The one-dimensional soft-Coulomb model of [H–He–H–H]²⁺

Three electrons on a continuous line repel by w(r) = 1/√(r² + 1), in atomic units. Fixed nuclei of charges 1, 2, 1 and 1 at x = −3.5, −1.5, 0.5 and 3.5 attract each with v(x) = −1/√((x + 3.5)² + 1) − 2/√((x + 1.5)² + 1) − 1/√((x − 0.5)² + 1) − 1/√((x − 3.5)² + 1). E is the lowest doublet, and E′ the lowest quartet. Nuclear repulsion is not included.

Bounds, including those on v, orbital energies and Onsager's cost, are rounded outwards (lower ones down, upper ones up). Gaps and the percentage recovered come from the printed numbers.

Cutting the line at ±11 with Neumann conditions can only lower E, and v ≥ −0.497 outside. With one, two or three electrons out there, their repulsion dropped and the rest bounded as below, the energy is at least −4.642 − 0.497 = −5.139, −2.663 − 2 × 0.497 = −3.657 or −3 × 0.497 = −1.491. So a lower bound for |x| < 11 holds on the whole line, up to −5.139.

At the nuclei, v(−3.5) = −1 − 2/√5 − 1/√17 − 1/√50 = −2.278, v(−1.5) = −1/√5 − 2 − 1/√5 − 1/√26 = −3.091, v(0.5) = −1/√17 − 2/√5 − 1 − 1/√10 = −2.453 and v(3.5) = −1/√50 − 2/√26 − 1/√10 − 1 = −1.850. Inside the cuts, orbitals 1 to 4 have energies of at least −2.663, −2.103, −1.741, −1.486. Dropping w gives E ≥ −2 × 2.663 − 2.103 = −7.429.

Onsager: w is positive definite, so the three electrons with countercharges 0.6, 1.2, 0.7 and 0.4 at −3.5, −1.5, 0.5 and 3.5 have energy ≥ 0, self-terms included. In place of their repulsion, v becomes −0.4/√((x + 3.5)² + 1) − 0.8/√((x + 1.5)² + 1) − 0.3/√((x − 0.5)² + 1) − 0.6/√((x − 3.5)² + 1), at a cost of ½(3 + 0.6² + 1.2² + 0.7² + 0.4²)w(0) + 1.56w(2) + 0.28w(3) + 0.42w(4) + 0.48w(5) + 0.24w(7) ≤ 3.742. The new levels inside the cuts give E ≥ −2 × 0.995 − 0.747 − 3.742 = −6.479, recovering 61% of w's effect (about 1.55).

A preliminary trial state gives E ≤ −5.87. Bazley's inequality w ≥ P[P(w + c)⁻¹P]⁻¹P − c holds for any projection P and shift c > 0. If P keeps the orbital products with energy under the cutoff −5.87 + 3c, all others stay at or above −5.87, and a finite matrix gives the bound. Projected singly, the pairs in the orbitals (1,1,2), even or odd under exchange, would trade means for harmonic means:
pair | number | ⟨w⟩ | 1/⟨1/(w + 0.05)⟩ − 0.05
(1,1) even | 1 | 0.727 | 0.656
(1,2) odd | 1.5 | 0.553 − 0.106 ≈ 0.447 | 0.400
(1,2) even | 0.5 | 0.553 + 0.106 ≈ 0.659 | 0.570
First order is about −7.429 + 0.727 + 1.5 × 0.447 + 0.5 × 0.659 ≈ −5.702. The cutoff −5.72 keeps 19 doublets and gives −5.901. The best trial state's main configurations in the first eight orbitals have these uncertified weights.
orbitals | energy | in that matrix's lowest state | in the best trial state
(1,1,2) | −2 × 2.663 − 2.103 = −7.429 | 0.6360 | 0.6158
(1,1,3) | −2 × 2.663 − 1.741 = −7.067 | 0.1525 | 0.1591
(1,1,4) | −2 × 2.663 − 1.486 = −6.812 | 0.1482 | 0.1519
(1,2,3) | −2.663 − 2.103 − 1.741 = −6.507 | 0.0546 | 0.0564
(1,3,4) | −2.663 − 1.741 − 1.486 = −5.890 | 0.0033 | 0.0044
(2,2,3) | −2 × 2.103 − 1.741 = −5.947 | 0.0013 | 0.0022
(2,2,4) | −2 × 2.103 − 1.486 = −5.692 | left out | 0.0020
all others | – | 0.0041 | 0.0082

Rayleigh–Ritz with walls at ±11 gives upper bounds, and gaps are relative to w's effect, 1.55.
c | cutoff | Neumann states | lower | upper | gap | time
0.05 | −5.72 | 19 | −5.901 | −5.871 | 1.9% | 30 ms
0.3 | −4.97 | 58 | −5.8854 | −5.8776 | 0.50% | 40 ms
0.7 | −3.77 | 195 | −5.8815 | −5.8795 | 0.13% | 50 ms
1.5 | −1.37 | 944 | −5.88037 | −5.88006 | 0.020% | 0.47 s
So −5.88037 ≤ E ≤ −5.88006. The trial state has ⟨Σw⟩ ≈ 1.32 and largest natural occupations 1.969, 0.998, 0.025, 0.007, with 0.516, 1.330, 0.758 and 0.396 electrons nearest to x = −3.5, −1.5, 0.5 and 3.5.

The same method encloses the other state.
state | bound without w (inside the cuts) | main orbitals and weight | lower | upper | minus E
lowest quartet | −6.507 | (1,2,3), 76% | −5.459273 | −5.459187 | [0.420787, 0.421183]

Moving the four nuclei gives:
spacings | nuclear repulsion | that plus E | E′ − E
1, 1, 2 | 4w(1) + 2w(2) + 2w(3) + w(4) = 4.5978 | [−2.54938, −2.54882] | [0.84077, 0.84157]
1.5, 1.5, 2.5 | 3.5704 | [−2.8881, −2.8869] | [0.58375, 0.58531]
2, 2, 3 | 2.881271 | [−2.99910, −2.99878] | [0.420787, 0.421183]
2.5, 2.5, 3.5 | 2.4020 | [−3.01087, −3.01014] | [0.32037, 0.32128]
3.5, 3.5, 4.5 | 1.7919 | [−2.9539, −2.9523] | [0.20452, 0.20646]
So along this path the total has a local minimum between (2, 2, 3) and (3.5, 3.5, 4.5).